Heat-bath dynamics of the paths of a 4-state Markov chain

A doubly infinite sequence of the letters a, b, c, d is a stationary Markov chain, whose transition matrix is [[2,2,0,1], [2,1,2,0], [2,1,2,0], [1,0,2,2]]/5. At rate 1 each site is redrawn given all the others. Bound the generator's gap Δ in equilibrium.

All bounds are rounded outwards (lower ones down, upper ones up). The percentage width comes from the printed bounds, as does the percentage after “at least”, which is rounded down.

Minus the generator is H = Σhᵢ, with projectors hᵢ = 1 − (conditional average over site i). In each context, with a dot for that site, the odds of a:b:c:d are
4:4:0:1 in a·a
2:1:0:0 in a·b
0:2:0:1 in a·c
1:0:0:1 in a·d
2:1:2:0 in b·a c·a
4:1:2:0 in b·b c·b
0:1:2:0 in b·c c·c
1:0:2:1 in d·a
1:0:1:0 in d·b
0:0:1:1 in d·c
1:0:0:4 in d·d
Elsewhere its value is forced.
The moves connect all fillings of 2 or more sites, so only constants are invariant.

Path coupling gives Δ ≥ κ if a one-site difference between two copies always heals faster, by κ, than it spreads. The same update rule extends to forbidden configurations, so the copies may pass through those. The difference heals at rate 1, and spreads at the total variation by which it shifts a neighbour's law. When the site beyond is a, b, c, d, that is:
difference | left | right | worst total
a/b | 2/9, 6/35, 6/35, 1/4 | 2/5, 2/7, 2/3, 1/2 | 11/12
a/c | 4/9, 2/5, 2/5, 1/4 | 2/5, 2/7, 2/3, 1/2 | 10/9
a/d | 4/9, 3/5, 3/5, 11/20 | 23/36, 1/2, 2/3, 3/10 | 19/15
b/c | 2/3, 4/7, 4/7, 1/2 | 0, 0, 0, 0 | 2/3
b/d | 1/2, 3/7, 3/7, 4/5 | 7/20, 3/14, 1/2, 4/5 | 8/5
c/d | 2/3, 1, 1, 1/2 | 7/20, 3/14, 1/2, 4/5 | 9/5
So κ = 1 − 9/5 = −4/5, which fails.

H² is H plus anticommutators, and only nearby ones can be negative. They obey {hᵢ,hⱼ} ≥ −c(hᵢ + hⱼ), with c the largest canonical correlation below 1 between the two sites, given the rest. The leading cases, one for each nonzero value:
context | joint weights | c²
a··a | [[4,4,0,1], [4,2,4,0], [0,0,0,0], [1,0,2,1]] | 9720x² − 3693x + 275 = 0, x = 0.278
a··b | [[4,2,0,0], [4,1,2,0], [0,0,0,0], [1,0,1,0]] | 44/189
a··c | [[0,2,0,1], [0,1,2,0], [0,0,0,0], [0,0,1,1]] | 324x² − 189x + 25 = 0, x = (21 + √41)/72
a··d | [[4,0,0,4], [4,0,0,0], [0,0,0,0], [1,0,0,4]] | 61/180
b··a | [[4,4,0,1], [2,1,2,0], [4,2,4,0], [0,0,0,0]] | 47/175
b··c | [[0,4,0,2], [0,1,2,0], [0,2,4,0], [0,0,0,0]] | 11/21
b··d | [[2,0,0,2], [1,0,0,0], [2,0,0,0], [0,0,0,0]] | 3/10
d··a | [[4,4,0,1], [0,0,0,0], [8,4,8,0], [4,0,8,4]] | 288x² − 106x + 7 = 0, x = (53 + √793)/288
d··c | [[0,2,0,1], [0,0,0,0], [0,2,4,0], [0,0,4,4]] | 360x² − 198x + 25 = 0, x = (33 + √89)/120
d··d | [[1,0,0,1], [0,0,0,0], [2,0,0,0], [1,0,0,4]] | 83/200
So c ≤ 0.724: H² ≥ (1 − 2c)H has coefficient −0.448 and fails.

The transfer matrix on a, b, c, d is [[2,2,0,1], [2,1,2,0], [2,1,2,0], [1,0,2,2]]/5. From x(5x − 1)²(x − 1) = 0 its top eigenvalue is 1, with left vector (3, 2, 2, 1) and right (1, 1, 1, 1). So P(aa) = 3/20, P(ab) = 3/20, P(ad) = 3/40, P(ba) = 1/10, P(bb) = 1/20, P(bc) = 1/10, P(ca) = 1/10, P(cb) = 1/20, P(cc) = 1/10, P(da) = 1/40, P(dc) = 1/20, P(dd) = 1/20.

Upper bounds. A test function Σₓe^(ikx)uₓ gives Δ ≤ f/S, its Dirichlet form over its variance, per site. Below, [w] is 1 where the string w occurs and 0 elsewhere. For u = [d] at k = 0, f sums probability × rate × |change|² over one direction of each move that contributes: a(d→a)a 3/200 × 4/9 × 1; a(d→a)d 3/100 × 1/2 × 1; a(d→b)a 3/200 × 4/9 × 1; a(d→b)c 3/100 × 2/3 × 1; d(d→a)a 1/100 × 1/4 × 1; d(d→a)d 1/50 × 1/5 × 1; d(d→c)a 1/100 × 1/2 × 1; d(d→c)c 1/50 × 1/2 × 1. S is the Fourier sum of the covariances at all distances. The best few distinct bounds from each length of string, with k the best multiple of π/2 or π/3 for each u:
u | mean | covariance at distance 0, 1, … | k | S | f | Δ ≤
[c] | 1/4 | 3/16, 3/80, −1/400 | 0 | 1/4 | 0.1282 | 0.513
[d] | 1/8 | 7/64, 11/320, 3/320 | 0 | 13/64 | 419/6000 | 0.344
[b] − [d] | 1/8 | 23/64, 27/320, 63/1600 | 0 | 41/64 | 0.2723 | 0.426
[c] − [d] | 1/8 | 23/64, 27/320, 3/320 | 0 | 35/64 | 0.2281 | 0.418
[cc] | 1/10 | 9/100, 3/100, 3/500 | 0 | 4/25 | 0.115 | 0.719
[dd] | 1/20 | 19/400, 7/400, 11/2000 | 0 | 39/400 | 97/2000 | 97/195
Optimizing u on 2, 3, 4, 5 sites (8, 24, 72, 216 parameters, 0.1 s) gives Δ ≤ 0.320, 0.2972, 0.2943, 0.2939 at k = 0.

Lower bounds. Let εₘ be the least nonzero level of m consecutive terms with the worst fixed boundary. Terms more than 1 apart commute, so their products are ≥ 0, and ‖h‖ ≤ 1. Squaring the block and adding its translates, as Knabe did, then gives Δ ≥ (mεₘ − 1)/(m − 1). Gosset and Mozgunov's weights j(m + 1 − j) on the terms give (35/32)(ε₅ − 1/7) at m = 5. A semidefinite program also finds a γ for which H² − γH splits into positive m-term pieces and positive distant products, so Δ ≥ γ.
m | largest matrix | εₘ ≥ | that boundary | Knabe | Gosset–Mozgunov | unknowns in the program | γ | seconds
2 | 9 | 0.2762 | b…c | none | none | 26 | 0.0746 | 0.05
3 | 27 | 0.2909 | d…d | none | none | 334 | 0.259 | 0.1
4 | 81 | 0.2785 | d…d | 0.038 | 0.0934 | 3322 | 0.2885 | 8
5 | 243 | 0.2780 | d…d | 0.0975 | 0.147 | – | not run | 0.2

So 0.2885 ≤ Δ ≤ 0.2939, a width of 1.8% of the upper bound. The level ε₅ ≤ 0.2781, with 5, 18, 29, 33, 15% of its energy on successive terms, lies at least 3.6% below Δ: the ends put it inside the bulk gap.